Sharing the kinetic energy among the terms of the potential r + r³

In the continuum in three dimensions, H = −∇² + V(r) (ħ = 1, mass ½), with V(r) = r + r³. Bound the lowest level E for ℓ = 1, ℓ = 3 and ℓ = 5 by splitting H into two one-term problems. Errors, in brackets, are relative to the kinetic energy.

Bounds are rounded outwards (lower ones down, upper ones up), and the scaled levels ε are rounded down. Errors come from the printed numbers.

Give each term a share x of T = −∇². The lowest level of a sum is at least the sum of the lowest levels, which by scaling are x^(1/3) ε for r and x^(3/5) ε for r³. Each ε is the level for coefficients of unit size. It depends on λ, where the centrifugal term is (λ² − ¼)/r². Validated node counts bound ε from below. The best shares make ⟨T⟩ equal in the pieces' own ground states. Next, λ²/r² can have its own shares y, so that a piece's kinetic part is proportional to x(−d²/dr² − 1/(4r²)) + yλ²/r², and its own λ is λ√(y/x). The best y make the pieces agree on ⟨1/r²⟩ too. Moments are uncertified, as is a piece's slack, which is its energy in the true state minus its lowest level. Errors are measured from the middle of the true level's interval.

For ℓ = 1, λ = 1.5, and the true level has 7.41154 < E < 7.41155, ⟨T⟩ ≈ 3.97 and ⟨1/r²⟩ ≈ 1.03. With ε = 3.36125 and 6.19185, equal shares give 2.668 + 4.085, or E ≥ 6.75 (17%), and ⟨T⟩ ≈ 1.78 and 4.90. Shares 0.15 and 0.85 give 1.78593 + 5.61658, or E ≥ 7.4025 (0.23%), with ⟨T⟩ ≈ 3.97 and 3.96, and ⟨1/r²⟩ ≈ 1.11 and 1.02. With both kinds of share:
term | x | y | own λ | ε | level | ⟨1/r²⟩ | share of slack
r | 0.12 | 0.174 | 1.8062 | 3.64406 | 1.79740 | 1.03 | 88%
r³ | 0.88 | 0.826 | 1.4532 | 6.05838 | 5.61108 | 1.03 | 12%
This sums to E ≥ 7.4084 (0.079%), so y removes 65% of the error. The radial function r exp(−½(r/b)²) has ⟨H⟩ ≈ 2.5/b² + 1.504506b + 4.51352b³. At b = 0.793 that is 3.97552 + 1.19307 + 2.25079, so E ≤ 7.4194 (0.20%). The radial function r exp(−½(r/b)^2.2) has ⟨H⟩ ≈ 3.023014/b² + 1.375324b + 3.37503b³. At b = 0.873 that is 3.96654 + 1.20066 + 2.24554, so E ≤ 7.4128 (0.032%).

For ℓ = 3, λ = 3.5, and the true level has 13.873997 < E < 13.873998, ⟨T⟩ ≈ 7.69 and ⟨1/r²⟩ ≈ 0.479. With ε = 5.05092 and 12.2734, equal shares give 4.009 + 8.097, or E ≥ 12.10 (23%), and ⟨T⟩ ≈ 2.67 and 9.72. Shares 0.102 and 0.898 give 2.35996 + 11.50617, or E ≥ 13.8661 (0.10%), with ⟨T⟩ ≈ 7.71 and 7.69, and ⟨1/r²⟩ ≈ 0.504 and 0.477. With both kinds of share:
term | x | y | own λ | ε | level | ⟨1/r²⟩
r | 0.073 | 0.112 | 4.3353 | 5.67533 | 2.37191 | 0.480
r³ | 0.927 | 0.888 | 3.4256 | 12.0359 | 11.50076 | 0.480
This sums to E ≥ 13.8726 (0.018%), so y removes 82% of the error. The radial function r³ exp(−½(r/b)^2.2) has ⟨H⟩ ≈ 5.691701/b² + 1.840446b + 7.225917b³. At b = 0.86 that is 7.695648 + 1.582784 + 4.596088, so E ≤ 13.87452 (0.0068%).

For ℓ = 5, λ = 5.5, and the true level has 20.797708 < E < 20.797709, ⟨T⟩ ≈ 11.7 and ⟨1/r²⟩ ≈ 0.324. With ε = 6.49301 and 18.9161, equal shares give 5.15 + 12.48, or E ≥ 17.6 (27%), and ⟨T⟩ ≈ 3.44 and 15.0. Shares 0.0792 and 0.9208 give 2.78840 + 18.00242, or E ≥ 20.7908 (0.059%), with ⟨T⟩ ≈ 11.7 and 11.7, and ⟨1/r²⟩ ≈ 0.335 and 0.323. With both kinds of share:
term | x | y | own λ | ε | level | ⟨1/r²⟩
r | 0.054 | 0.0846 | 6.8842 | 7.40246 | 2.797955 | 0.324
r³ | 0.946 | 0.9154 | 5.4103 | 18.6086 | 17.999000 | 0.324
This sums to E ≥ 20.79695 (0.0065%), so y removes 89% of the error. The radial function r⁵ exp(−½(r/b)^2.2) has ⟨H⟩ ≈ 8.471673/b² + 2.195673b + 11.7341038b³. At b = 0.85 that is 11.725499 + 1.866322 + 7.206206, so E ≤ 20.79803 (0.0027%).